Closed-walk bounds for the Γ-matrix Kitaev model on a partly bond-decorated CdSO₄ net, K = (1, 1)

Spins 3/2, each with five anticommuting Hermitian matrices Γ that square to 1, sit on the infinite CdSO₄ net with an extra site on each bond of one kind. Its 3D cell has four sites (A1, A2, B1, B2), and A1(1,0,0) is A1 shifted by (1,0,0) cells. Each cell's six bonds form two symmetry classes:
class 1, K₁ = 1: A1–A1(1,0,0), A2–A2(0,1,0) (original bonds, making chains)
class 2, K₂ = 1: A1–B1, A1–B2, A2–B1, A2–B2(0,0,−1) (making chains)
A site uses a different Γ for each of its bonds in H = Σ K ΓᵢΓⱼ. Bound the ground-state energy per site, e, without assuming a flux sector.

Bounds are rounded outwards (lower ones down, upper ones up). Gaps come from the printed bounds.

Kitaev's mapping turns H into free Majorana fermions with conserved bond signs uᵢⱼ = −uⱼᵢ = ±1. For the best signs, e = −⟨|ε|⟩/2, averaged over the eigenvalues ε of Mᵢⱼ = iKuᵢⱼ. Row sums show |ε| ≤ 4. The moments μₙ = ⟨εⁿ⟩ count closed walks, and odd loops cancel against their reverses. Let w₁, w₂, w₃, w₄ be the mean product of iu around these loops, from −1 (π flux) to 1:
w₁: A1–B1–A2–A2(0,1,0)–B1(0,1,0)–A1(0,1,0)–B2(0,1,0)–A2(0,1,1)–A2(0,0,1)–B2, two decagons a cell
w₂: A1–B2–A2(0,0,1)–A2(0,1,1)–B2(0,1,0)–A1(0,1,0)–A1(1,1,0)–B1(1,1,0)–A2(1,1,0)–A2(1,0,0)–B1(1,0,0)–A1(1,0,0), four dodecagons a cell
w₃: A1–B1–A2–A2(0,1,0)–B1(0,1,0)–A1(0,1,0)–A1(1,1,0)–B1(1,1,0)–A2(1,1,0)–A2(1,0,0)–B1(1,0,0)–A1(1,0,0), two dodecagons a cell
w₄: A1–B1–A2–A2(0,1,0)–A2(0,2,0)–B1(0,2,0)–A1(0,2,0)–B2(0,2,0)–A2(0,2,1)–A2(0,1,1)–A2(0,0,1)–B2, two dodecagons a cell
With ΣK² = 4 at A1 and 2 at B1,
  μ₂ = 3
  μ₄ = 17
  μ₆ = 114
  μ₈ = 825
  μ₁₀ = 6238 + 10w₁
  μ₁₂ = 48554 + 264w₁ + 24w₂ + 12w₃ + 12w₄
  μ₁₄ = 385892 + 4494w₁ + 784w₂ + 392w₃ + 392w₄ + 98v
where −1 ≤ v ≤ 1 averages the 14 further loops a cell that 14 steps can trace.

Cauchy–Schwarz gives e ≥ −√μ₂/2 ≥ −0.8661. An even polynomial that touches t = |ε| from above at 1 and 5/2 uses more:
  1475 + 2211t² − 272t⁴ + 16t⁶ − 3430t = (t − 1)²(2t − 5)²(59 + 28t + 4t²) ≥ 0.
Averaging gives 3430⟨|ε|⟩ ≤ 5308 for any flux. So e ≥ −1327/1715 > −0.7738.

For a trial sector, take u = 1 along each bond as listed, but −1 on A2(0,1,0)–A2(0,2,0), repeated by (1,1,0), (1,−1,0) and (0,0,1). Then w₁ = 1, w₂ = −1, w₃ = −1 and w₄ = 1, and this sector has μ₄ = 17 and μ₆ = 114. Hölder's inequality gives e ≤ −√(μ₂³/μ₄)/2 ≤ −0.6301, and polynomials under |ε| of degree 8, 12, 16, 20 and 32 give −0.6938, −0.7174, −0.7281, −0.7318 and −0.7361. An uncertified band sum is −0.7398.

Any even polynomial above |ε| on [0, 4] bounds e from below once every loop is given its worst flux. A linear program picks one of each degree, and Sturm's theorem checks it. The last two columns describe the uncertified optimum, and like the gap they use the loop relations.
degree | loop types | e ≥ | with loop relations | relative gap to −0.7361 | touches at t | w₁, w₂, w₃, w₄
2 | 0 | −0.8661 | −0.8661 | 18% | 1.7 | –
4 | 0 | −0.8277 | −0.8277 | 12% | 1.5, 4.0 | –
6 | 0 | −0.7723 | −0.7723 | 4.9% | 1.0, 2.6 | –
8 | 0 | −0.7672 | −0.7672 | 4.2% | 0.9, 2.6, 4.0 | –
10 | 1 | −0.7554 | −0.7554 | 2.6% | 0.7, 2.0, 2.8 | 1
12 | 4 | −0.7542 | −0.7540 | 2.4% | 0.7, 2.0, 2.8, 4.0 | 1, −1, −1, 1
14 | 8 | −0.7509 | −0.7505 | 2.0% | 0.6, 1.6, 2.5, 2.9 | 1, −1, −1, 1
16 | 16 | −0.7504 | −0.7498 | 1.9% | 0.6, 1.6, 2.4, 2.9, 4.0 | 1, −1, −1, 1
18 | 32 | −0.7491 | −0.7475 | 1.5% | 0.5, 1.3, 2.1, 2.7, 3.0 | 1, −1, −1, 1
20 | 81 | −0.7489 | −0.7470 | 1.5% | 0.5, 1.2, 2.0, 2.6, 3.0, 4.0 | 1, −1, −1, 1
Two loops of type 1 merge into one of type 4, whose sign is their product. That relation requires 2w₁ − w₄ ≤ 1. Without the relations, the optimum at degree 12 has w₁ = 1 and w₄ = −1, which makes the left side 3.

The best lower bound is the table's entry for degree 20 with loop relations, from a separate polynomial that isn't printed. So −0.7470 ≤ e ≤ −0.7361. The 0.0109 between the bounds is too wide for this energy argument to fix the sign of w₁, w₂ or w₃. Only w₁, w₂ and w₃ were tested in this way.